Temple's bound by hand for the lowest Pᵉ level of charges −1, −1, +3 with masses 3, 1, ∞

Particles 1, 2 and 3 have charges −1, −1, +3 and masses 3, 1, ∞, and move in continuous space. With ħ = 1,
H = p₁²/6 + p₂²/2 − 3/r₁ − 3/r₂ + 1/r₁₂,
where r₁ and r₂ are measured from particle 3.
The Pᵉ sector has L = 1 and even parity. It has no s orbitals, so its continuum starts at E∞ = −3.375, the 2p energy of the pair (1, 3). Enclose its lowest level E₁ with a single exponential, relative to the binding energy B = E∞ − E₁.

Bounds are rounded outwards (lower ones down, upper ones up). Gaps and the final percentages come from the printed numbers.

The next level. Removing the positive term 1/r₁₂ lowers the first levels to −4.5 (2p2p), −3.875 (2p3p) and −3.65625 (2p4p). On 2p2p and 2p3p, r₁₂ has the matrix D ≈ [1.7714, −0.56566; −0.56566, 4.2142], and by Cauchy–Schwarz 1/r₁₂ is at least the operator that is D⁻¹ on them and 0 elsewhere (Bazley's projection). Adding D⁻¹ to their energies gives [−3.91019, 0.07917; 0.07917, −3.62708], with eigenvalues −3.9308 and −3.6064. 2p4p and the higher states stay put, so, rounding down, E₂ ≥ −3.657. With no level in between, (H − E₁)(H + 3.657) ≥ 0, which is Temple's E₁ ≥ ⟨H⟩ − σ²/(−3.657 − ⟨H⟩) for a state with ⟨H⟩ < −3.657 and variance σ².

An uncorrelated function. Take φ = A exp(−4.5r₁ − r₂), with wⱼ = xⱼ + iyⱼ, A = w₁z₂ − z₁w₂ and θᵢ the angle at particle i:
Hφ/φ = −3.875 − 1/r₂ + 1/r₁₂.
Here ⟨1/r₂⟩ = 0.5 and ⟨1/r₁₂⟩ ≈ 0.4790004, so ⟨H⟩ ≈ −3.8750000 − 0.5000000 + 0.4790004 = −3.8959996, which rounds up to −3.8959. Also ⟨1/r₁₂²⟩ ≈ 0.2979637, ⟨1/r₂²⟩ = 1/3 and ⟨1/(r₂r₁₂)⟩ = 4473/14641. The covariances of 1/r₂ and 1/r₁₂ are
[0.08333, 0.06601; 0.06601, 0.06852].
Weighted by the coefficients in Hφ/φ, the diagonal gives 0.0833300 + 0.0685200 and the cross terms −0.1320200, so σ² ≈ 0.01983. Subtracting 0.01983/0.2389 gives −3.9790 ≤ E₁ ≤ −3.8959.

A correlated function. Take φ = A exp(−4.5r₁ − 1.2r₂ + 0.1r₁₂):
Hφ/φ = −2461/600 − 0.6/r₂ + 11/(15r₁₂) + 0.15 cos θ₁ + 0.12 cos θ₂.
Here ⟨1/r₂⟩ ≈ 0.552489, ⟨1/r₁₂⟩ ≈ 0.520132, ⟨cos θ₁⟩ ≈ 0.253392 and ⟨cos θ₂⟩ ≈ 0.950220, so ⟨H⟩ ≈ −4.101667 − 0.331493 + 0.381430 + 0.038009 + 0.114026 = −3.899695, which rounds up to −3.89969. The covariances of 1/r₂, 1/r₁₂, cos θ₁ and cos θ₂ are
[0.10292, 0.076920, 0.034187, −0.017512; 0.076920, 0.078704, −0.0038251, −0.014344; 0.034187, −0.0038251, 0.18821, −0.0063752; −0.017512, −0.014344, −0.0063752, 0.0077455].
Weighted by the coefficients in Hφ/φ, the diagonal gives 0.03705 + 0.04233 + 0.00423 + 0.00011 and the cross terms −0.07492, so σ² ≈ 0.00880. Subtracting 0.00880/0.24269 gives −3.9360 ≤ E₁ ≤ −3.89969.

For scale, a separate calculation with 91 Hylleraas terms gives −3.901562 ≤ E₁ ≤ −3.901536, whose upper end gives B ≈ 0.527. These are several choices of exp(−αr₁ − βr₂ + γr₁₂), some tuned on a coarse grid:
choice | α, β, γ | E₁ ≤ | σ² | E₁ ≥ | gap/B
hydrogenic | 4.5, 1.5, 0 | −3.8122 | 0.1317 | −4.661 | 1.6
tuned for ⟨H⟩ at γ = 0 | 4.5, 1.1, 0 | −3.8972 | 0.0216 | −3.9872 | 0.17
tuned for Temple at γ = 0 | 4.5, 1, 0 | −3.8959 | 0.01983 | −3.9790 | 0.16
tuned for ⟨H⟩ | 4.5, 1.2, 0.1 | −3.89969 | 0.00880 | −3.9360 | 0.069
tuned for Temple | 4.5, 1.2, 0.1 | −3.89969 | 0.00880 | −3.9360 | 0.069
exact cusps | 4.5, 1.5, 0.375 | −3.8831 | 0.0553 | −4.128 | 0.46

One more term, ψ = (1 + t f) A exp(−4.5r₁ − 1.2r₂ + 0.1r₁₂), with t chosen for the lower bound:
f | t | E₁ ≤ | σ² | E₁ ≥ | gap/B
r₁₂ | 0.025 | −3.9001 | 0.00811 | −3.9335 | 0.063
r₁r₂ cos θ₃ | 0.0099 | −3.8997 | 0.00845 | −3.9346 | 0.066
(r₁ − r₂)² | 0.0043 | −3.9001 | 0.00842 | −3.9348 | 0.066
r₂² | 0.027 | −3.8978 | 0.00807 | −3.9314 | 0.064
(r₁₂ − r₂) | 0.03 | −3.89959 | 0.00814 | −3.9332 | 0.064
The table leaves out f = r₁₂², r₁r₂, r₁ and r₂, each of which removes under 3% of the lower bound's error. For f = r₂², in Lehmann's form, E₁ ≥ −3.657 + ‖(H + 3.657)ψ‖²/⟨ψ|H + 3.657|ψ⟩ ≈ −3.657 − (0.06770 + 0.7882t + 3.441t²)/(0.2427 + 3.177t + 6.927t²), which at t = 0.027 is at least −3.9314.

Measured from −3.901536, that function's upper bound is 0.71% of B higher and its lower bound 5.7% lower, against 110% without repulsion. Bazley's small matrix itself gives E₁ ≥ −3.931, which is 5.6% lower, and so beats every Temple bound from these one- and two-term functions.